Ground state of a quantum graph with one independent loop and five Dirichlet ends

The wires are AB, BC, CD, CF, DE, DH, FG, GH, GI, GJ, JK, BO, CO, FO, HO, JO of length 1. On each, the Hamiltonian is −d²/dx². At an end marked O, ψ = 0. At the vertices A to K, ψ is continuous and its outgoing slopes add up to zero. Bound the lowest level λ₁.

Bounds are rounded outwards (lower ones down, upper ones up), and the tabulated energies are rounded up. Gaps come from the printed bounds.

The total length is 16, and cutting AB, DE, GI or JK would isolate a part from O, so rearrangement onto an interval with one free end gives λ₁ ≥ π²/1024 ≥ 0.00963.

The torsion function w solves −w″ = 1. Its vertex values, named after the vertices, obey Σ(own − neighbour's)/ℓ = Σℓ/2, summed over a vertex's wires, of lengths ℓ:

2A − 2B = 1
−2A + 6B − 2C = 3
−B + 4C − D − F = 2
−2C + 6D − 2E − 2H = 3
−2D + 2E = 1
−2C + 6F − 2G = 3
−F + 4G − H − I − J = 2
−2D − 2G + 6H = 3
−2G + 2I = 1
−2G + 6J − 2K = 3
−2J + 2K = 1

So (A, B, C, D, E, F, G, H, I, J, K) = (97, 80, 92, 131, 148, 89, 124, 102, 141, 96, 113)/34.

wire | ℓ | w, with x from the first end | maximum | ∫w | ∫w²
AB | 1 | 97/34 − x²/2 | 97/34 at A | 2.686 | 7.238
BC | 1 | 40/17 + 29x/34 − x²/2 | 2.717 at x = 29/34 | 2.613 | 6.838
CD | 1 | 46/17 + 28x/17 − x²/2 | 131/34 at D | 3.363 | 11.419
CF | 1 | 46/17 + 7x/17 − x²/2 | 2.791 at x = 7/17 | 2.745 | 7.538
DE | 1 | 131/34 + x − x²/2 | 74/17 at E | 4.186 | 17.547
DH | 1 | 131/34 − 6x/17 − x²/2 | 131/34 at D | 3.510 | 12.381
FG | 1 | 89/34 + 26x/17 − x²/2 | 62/17 at G | 3.216 | 10.430
GH | 1 | 62/17 − 5x/34 − x²/2 | 62/17 at G | 3.407 | 11.643
GI | 1 | 62/17 + x − x²/2 | 141/34 at I | 3.980 | 15.866
GJ | 1 | 62/17 − 11x/34 − x²/2 | 62/17 at G | 3.319 | 11.071
JK | 1 | 48/17 + x − x²/2 | 113/34 at K | 3.157 | 9.988
BO | 1 | 40/17 − 63x/34 − x²/2 | 40/17 at B | 1.260 | 2.050
CO | 1 | 46/17 − 75x/34 − x²/2 | 46/17 at C | 1.436 | 2.674
FO | 1 | 89/34 − 36x/17 − x²/2 | 89/34 at F | 1.392 | 2.510
HO | 1 | 3 − 5x/2 − x²/2 | 3 at H | 19/12 | 3.258
JO | 1 | 48/17 − 79x/34 − x²/2 | 48/17 at J | 1.495 | 2.901

For a positive function, the least value of −w″/w is a lower bound (Barta), so λ₁ ≥ 1/max w ≥ 0.2297. As a trial state, w gives λ₁ ≤ ∫w/∫w² ≈ 43.348/135.35, at most 0.3203.

Grounding one more vertex (ψ = 0 there) gives a lowest level of at most λ₂. The new torsion function peaks at 4.109 for A, 3.903 for B, 3.330 for C, 3.207 for D, 169/46 for E, 3.488 for F, 3.169 for G, 45/17 for H, 3.846 for I, 3.928 for J and 4.156 for K. With H grounded it has A = 337/136, B = 269/136, C = 133/68, D = 269/136, E = 337/136, F = 127/68, G = 73/34, I = 45/17, J = 141/68, K = 175/68 and peaks at I, so Barta gives λ₂ ≥ 0.377.

With more digits, the energy of w is 43.34804/135.3535 ≈ 0.320258, and its variance is 16/135.3535 − 0.320258² ≈ 0.015644. Temple's bound is 0.320258 − 0.015644/(0.377 − 0.320258), so λ₁ ≥ 0.0445, no better than Barta's 0.2297. Each further step solves −v″ = w and replaces w by v. The table gives its energy and variance, and Temple's bound both with λ₂ ≥ 0.377 and with λ₂ ≥ 0.614, which an exact count of levels proves.

step | upper | variance | lower, with 0.377 | with 0.614 | smaller gap/upper | time so far
1 | 0.32026 | 0.015644 | 0.0445 | 0.2670 | 17% | <1 ms
2 | 0.31495 | 0.00035 | 0.3093 | 0.3137 | 0.40% | 2 ms
3 | 0.314424 | 4.41×10⁻⁵ | 0.31371 | 0.31427 | 0.049% | 4 ms
4 | 0.3143483 | 6.6×10⁻⁶ | 0.314242 | 0.314326 | 0.0071% | 7 ms